Proving the ground-state spin of a seven-site cluster with 11 bonds as a site energy varies

The seven sites have one orbital each, and the 11 bonds are 1–2–3–4–5–6, 1–5, 2–4, 2–5, 2–6, 2–7 and 4–7. The Hamiltonian is H = −t Σ hᵢⱼ + Σ εᵢnᵢ + U Σ nᵢ↑nᵢ↓, where hᵢⱼ = Σσ (c†ᵢσ cⱼσ + h.c.) hops along a bond. Here t = 1 and U = 6, so energies are in units of t. The site energy εᵢ is −1 on sites 1, 3, 6 and 7, and 0 elsewhere.

Let H(λ) be this Hamiltonian with the energy of sites 4 and 5 lowered by λ. E(S) is the finite model's lowest energy with nine electrons and total spin S. Which spin is lowest at each point of 3 ≤ λ ≤ 6?

Lower bounds are rounded down, intervals where the spin is proved are rounded inwards, and those that contain a crossing outwards. Percentages come from the printed intervals.

Values on a grid prove nothing in between, but each E is a minimum of functions linear in λ, and so is concave. It therefore lies above the chord through any two lower bounds, between their points, and below the straight line ⟨H(λ)⟩ of any one trial state, whose slope is that state's occupation of the shifted sites, with a minus sign. The lower bounds below come from verified Cholesky factorizations (the numbers of multiplets are 490 for S = 1/2 and 224 for S = 3/2; 0.3 s in all), and the lines from the lowest state at each point, rounded upwards.

λ | E(1/2) ≥ | line above E(1/2) | E(3/2) ≥ | line above E(3/2) | other spins ≥
3 | −7.1967 | 2.6516 − 3.2827λ | −6.9172 | 3.7563 − 3.5577λ | −6.3979
4 | −10.6270 | 3.6174 − 3.561λ | −10.5582 | 4.2993 − 3.7143λ | −9.8484
4.5 | −12.4331 | 4.0328 − 3.659λ | −12.4300 | 4.5372 − 3.7704λ | −11.6438
5 | −14.2819 | 4.3798 − 3.7323λ | −14.3266 | 4.7436 − 3.814λ | −13.4742
6 | −18.0662 | 4.896 − 3.827λ | −18.1730 | 5.0691 − 3.8736λ | −17.2134

The lines above E(3/2) from λ = 5 and 6 meet at λ ≈ 5.4614, at a height of −16.0862. The nearest rival chord, under E(1/2), is at −16.0280 there and clears both ends too, so S = 3/2 on that whole interval. Between λ = 4.5 and 5, the chord under E(3/2) minus the line 4.0328 − 3.659λ above E(1/2) goes from 0.0027 to −0.0644, which gives S = 1/2 from 4.5 up to 4.52. Between λ = 5 and 4.5, the chord under E(1/2) minus the line 4.7436 − 3.814λ above E(3/2) goes from 0.0445 to −0.0137, which gives S = 3/2 from 5 down to 4.618. The points were chosen one at a time, each near the middle of a long stretch that was still open. Using every interval's chords and the lines from its two ends, they decide this much:

point added | proved | share of the range left open
3 and 6 | S = 1/2 on (3, 3.59); S = 3/2 on (5.58, 6) | 66%
5 | S = 1/2 on (3, 3.66); S = 3/2 on (4.84, 6) | 39%
4 | S = 1/2 on (3, 4.32); S = 3/2 on (4.73, 6) | 14%
4.5 | S = 1/2 on (3, 4.52); S = 3/2 on (4.55, 6) | 1.0%

The doublet and the quartet cross somewhere in 4.52 ≤ λ ≤ 4.55. At λ = 4.5 their lines' slopes are −3.659 and −3.7704, so raising λ favours the quartet.